Building the Kantorovich potential of four electrons on 9 sites of a triangular lattice

A finite lattice model has four electrons, at most one per site. Along two unit vectors at 60°, the sites are A (3,0), B (4,0), C (1,1), D (2,1), E (3,1), F (0,2), G (1,2), H (2,2), J (0,3):

      A B
   C D E
  F G H
   J

The Coulomb pair energy 100/r is rounded to w = 100, 58, 50, 38, 33, 29, 28 at squared distances r² = 1, 3, 4, 7, 9, 12, 13. The mean occupations are ρ = A 0.7, B 0.4, C 0.3, D 0.4, E 0.4, F 0.4, G 0.4, H 0.3, J 0.7. A plan is a mixture of configurations (lists of occupied sites) with these means, and V is the least mean repulsion of any plan. No quantum state with these occupations has less.

The pair energies are
    B  C   D   E   F   G   H   J
A 100 58 100 100  38  50  58  33
B     38  58 100  29  38  50  28
C        100  50 100 100  58  58
D            100  58 100 100  50
E                 38  58 100  38
F                    100  50 100
G                        100 100
H                             58

Given any potential u on the sites, call a configuration's repulsion minus its sum of u its net energy. If c is the lowest of the 126 net energies, averaging gives V ≥ c + Σ u_i ρ_i. Start from the Hartree potential Σ_{j≠i} w_ij ρ_j, rounded: u = A 213, B 206, C 254, D 291, E 260, F 232, G 283, H 259, J 184. The lowest is BDFH, with c = 345 − 206 − 291 − 232 − 259 = −643, so V ≥ −643 + 940.6 = 297.6.

If every lowest configuration has at most k electrons in a set S, but ρ(S) > k, raising u on S by δ gains δ(ρ(S) − k), until a fuller configuration ties. Each step scans many sets for an S with a large gain. It lists the configurations that are lowest, then one that ties with them soonest and its present net energy.
1. S = AJ has ρ = 1.4 but gets none from BDFH. ACHJ has 2 there, at 323 − 213 − 254 − 259 − 184 = −587, so δ = 56/2 = 28. Now u = (241, 206, 254, 291, 260, 232, 283, 259, 212), c = −643, V ≥ 336.8.
2. S = ABDEGJ has ρ = 3 but gets 2 from ACHJ, BDFH. AEFG has 3 there, at 384 − 241 − 260 − 232 − 283 = −632, so δ = 11. Now u = (252, 217, 254, 302, 271, 232, 294, 259, 223), c = −665, V ≥ 347.8.
3. S = ABFJ has ρ = 2.2 but gets 2 from ACHJ, AEFG, BDFH. BDFJ has 3 there, at 323 − 217 − 302 − 232 − 223 = −651, so δ = 14. Now u = (266, 231, 254, 302, 271, 246, 294, 259, 237), c = −693, V ≥ 350.6.
4. S = AD has ρ = 1.1 but gets 1 from ACHJ, AEFG, BDFH, BDFJ. ADFJ has 2 there, at 379 − 266 − 302 − 246 − 237 = −672, so δ = 21. Now u = (287, 231, 254, 323, 271, 246, 294, 259, 237), c = −714, V ≥ 352.7.
5. S = ABDEGHJ has ρ = 3.3 but gets 3 from ACHJ, ADFJ, AEFG, BDFH, BDFJ. BDGJ has 4 there, at 374 − 231 − 323 − 294 − 237 = −711, so δ = 3. Now u = (290, 234, 254, 326, 274, 246, 297, 262, 240), c = −723, V ≥ 353.6.
6. S = AB has ρ = 1.1 but gets 1 from ACHJ, ADFJ, AEFG, BDFH, BDFJ, BDGJ. ABDJ has 2 there, at 369 − 290 − 234 − 326 − 240 = −721, so δ = 2. Now u = (292, 236, 254, 326, 274, 246, 297, 262, 240), c = −725, V ≥ 353.8.
7. S = EJ has ρ = 1.1 but gets at most 1 from ABDJ, ACHJ, ADFJ, AEFG, BDFH, BDFJ, BDGJ. AEGJ has 2 there, at 379 − 292 − 274 − 297 − 240 = −724, so δ = 1. Now u = (292, 236, 254, 326, 275, 246, 297, 262, 241), c = −726, V ≥ 353.9.
8. S = BCE has ρ = 1.1 but gets at most 1 from ABDJ, ACHJ, ADFJ, AEFG, AEGJ, BDFJ, BDGJ. ACEJ has 2 there, at 337 − 292 − 254 − 275 − 241 = −725, so δ = 1. Now u = (292, 237, 255, 326, 276, 246, 297, 262, 241), c = −727, V ≥ 354.
9. S = BEH has ρ = 1.1 but gets 1 from ABDJ, ACEJ, ACHJ, AEFG, AEGJ, BCDJ, BDFJ, BDGJ. BDFH has 2 there, at 345 − 237 − 326 − 246 − 262 = −726, so δ = 1. Now u = (292, 238, 255, 326, 277, 246, 297, 263, 241), c = −728, V ≥ 354.1.

The lowest configurations can now be mixed into ρ, and such a plan attains the bound:
probability | configuration | repulsion | sum of u
0.2 | ACHJ | 58 + 58 + 33 + 58 + 58 + 58 = 323 | 1051
0.2 | AEFG | 100 + 38 + 50 + 38 + 58 + 100 = 384 | 1112
0.1 | ABDJ | 100 + 100 + 33 + 58 + 28 + 50 = 369 | 1097
0.1 | ACEJ | 58 + 100 + 33 + 50 + 58 + 38 = 337 | 1065
0.1 | AEGJ | 100 + 50 + 33 + 58 + 38 + 100 = 379 | 1107
0.1 | BDFH | 58 + 29 + 50 + 58 + 100 + 50 = 345 | 1073
0.1 | BDFJ | 58 + 29 + 28 + 58 + 50 + 100 = 323 | 1051
0.1 | BDGJ | 58 + 38 + 28 + 100 + 50 + 100 = 374 | 1102
Hence V = 0.2·323 + 0.2·384 + 0.1·369 + 0.1·337 + 0.1·379 + 0.1·345 + 0.1·323 + 0.1·374 = 354.1, which is 116.33 below the mean field, Σ_{i<j} w_ij ρ_i ρ_j = 470.43. Relative to that 116.33, the gap was 49% initially, 5.4% after step 2, 0.43% after step 5, 0.17% after step 7 and 0.086% after step 8.

An error in the potential leaves the bound valid, at this price:
change | a lowest configuration | change in c | change in Σ u_i ρ_i | loss
u_A + 5 | ABDJ | −5 | 3.5 | 1.5
u_A − 5 | BCDJ | 0 | −3.5 | 3.5
u_B + 5 | ABDJ | −5 | 2 | 3
u_B − 5 | ACEJ | 0 | −2 | 2
u_E + 5 | ACEJ | −5 | 2 | 3
u_E − 5 | ABDJ | 0 | −2 | 2
u_G + 5 | AEFG | −5 | 2 | 3
u_G − 5 | ABDJ | 0 | −2 | 2